Two electrons in a hard sphere of radius 1

In atomic units two electrons have H = −½∇₁² − ½∇₂² + 1/r₁₂, in the continuum ball r < 1, with ψ = 0 at its wall. Enclose E, the lowest ¹S level.

Bounds are rounded outwards (lower ones, floors and orbital energies down, and upper ones and Ritz values up). Gaps and differences come from the printed numbers.

Inside the ball 1/r₁₂ ≥ 0.5, which leaves independent electrons. Their orbitals, bounded by local energies and named as in hydrogen, put floors under the first levels. The last column is an estimate from above, from the largest basis below.
level | orbitals | their energies | floor | Ritz value
1 | 1s 1s | 4.93, 4.93 | 10.36 | 11.60
2 | 2p 2p | 10.09, 10.09 | 20.68 | 22.04
3 | 1s 2s | 4.93, 19.73 | 25.16 | 26.68
4 | 3d 3d | 16.60, 16.60 | 33.70 | 35.06
5 | 2s 2s | 19.73, 19.73 | 39.96 | 41.33
Given a floor ρ under level 2, Temple's inequality is E ≥ ⟨H⟩ − variance/(ρ − ⟨H⟩) for ⟨H⟩ < ρ. Lehmann's method optimizes it, and can use any later floor that exceeds the previous level's Ritz value, as at levels 2, 3, 4 and 5.

Let x₁, x₂ and x₁₂ be the distances in units of the radius. Trial functions are (1 − x₁)(1 − x₂) times a polynomial Q in them.
Q = 1 has, in the unit ball, ⟨−½∇₁²⟩ = 5 and ⟨1/x₁₂⟩ = 25/14. In H these count 2 and 1 times, for both electrons. So ⟨H⟩ ≈ 10.000 + 1.786, and E ≤ 11.79. With variance 11.75, Temple subtracts 11.75/8.894: E ≥ 10.46.
Q = −8 − 17(x₁ + x₂) − 8x₁₂ + 19(x₁² + x₂²) − 3x₁x₂ + (x₁x₁₂ + x₂x₁₂) + x₁₂² has ⟨−½∇₁²⟩ ≈ 4.96700 and ⟨1/x₁₂⟩ ≈ 1.65814. So ⟨H⟩ ≈ 9.934 + 1.658, and E ≤ 11.60. With variance 0.1747, Temple subtracts 0.1747/9.088: E ≥ 11.57.

All Q up to a given degree, with gaps relative to ⟨1/r₁₂⟩ ≈ 1.66:
degree | functions | level whose floor is used | Lehmann lower | Ritz upper | relative gap | seconds, given the integrals
0 | 1 | 2 | 10.4 | 11.79 | 0.84 | 0.008
1 | 3 | 2 | 10.5 | 11.76 | 0.76 | 0.02
2 | 7 | 2 | 11.5823 | 11.5919 | 0.0058 | 0.02
3 | 13 | 4 | 11.5889 | 11.59132 | 0.0015 | 0.02
4 | 22 | 5 | 11.590824 | 11.5908416 | 1.1e-5 | 0.03
5 | 34 | 5 | 11.5908331 | 11.59083948 | 3.8e-6 | 0.02
7 | 70 | 5 | 11.59083847 | 11.590838702 | 1.4e-7 | 0.03
9 | 125 | 5 | 11.590838652 | 11.590838691 | 2.3e-8 | 0.04
11 | 203 | 5 | 11.5908386799 | 11.5908386892 | 5.6e-9 | 0.08

At degree 5, keeping only some powers of x₁₂, with the best Ritz value standing for E:
powers | functions | Lehmann | Ritz | E − Lehmann | Ritz − E
0 only | 12 | 11.48 | 11.639 | 0.11 | 0.048
0, 2, 4 | 20 | 11.575 | 11.5944 | 0.016 | 0.0036
0, 1 | 21 | 11.59027 | 11.59119 | 5.7e-4 | 3.5e-4

The best function's kinetic energy is 9.930 (uncertified). As the radius varies:
radius | lower | upper
0.6 | 30.3256 | 30.3257
0.8 | 17.5880 | 17.5881
1 | 11.5908 | 11.5909
1.2 | 8.2783 | 8.2784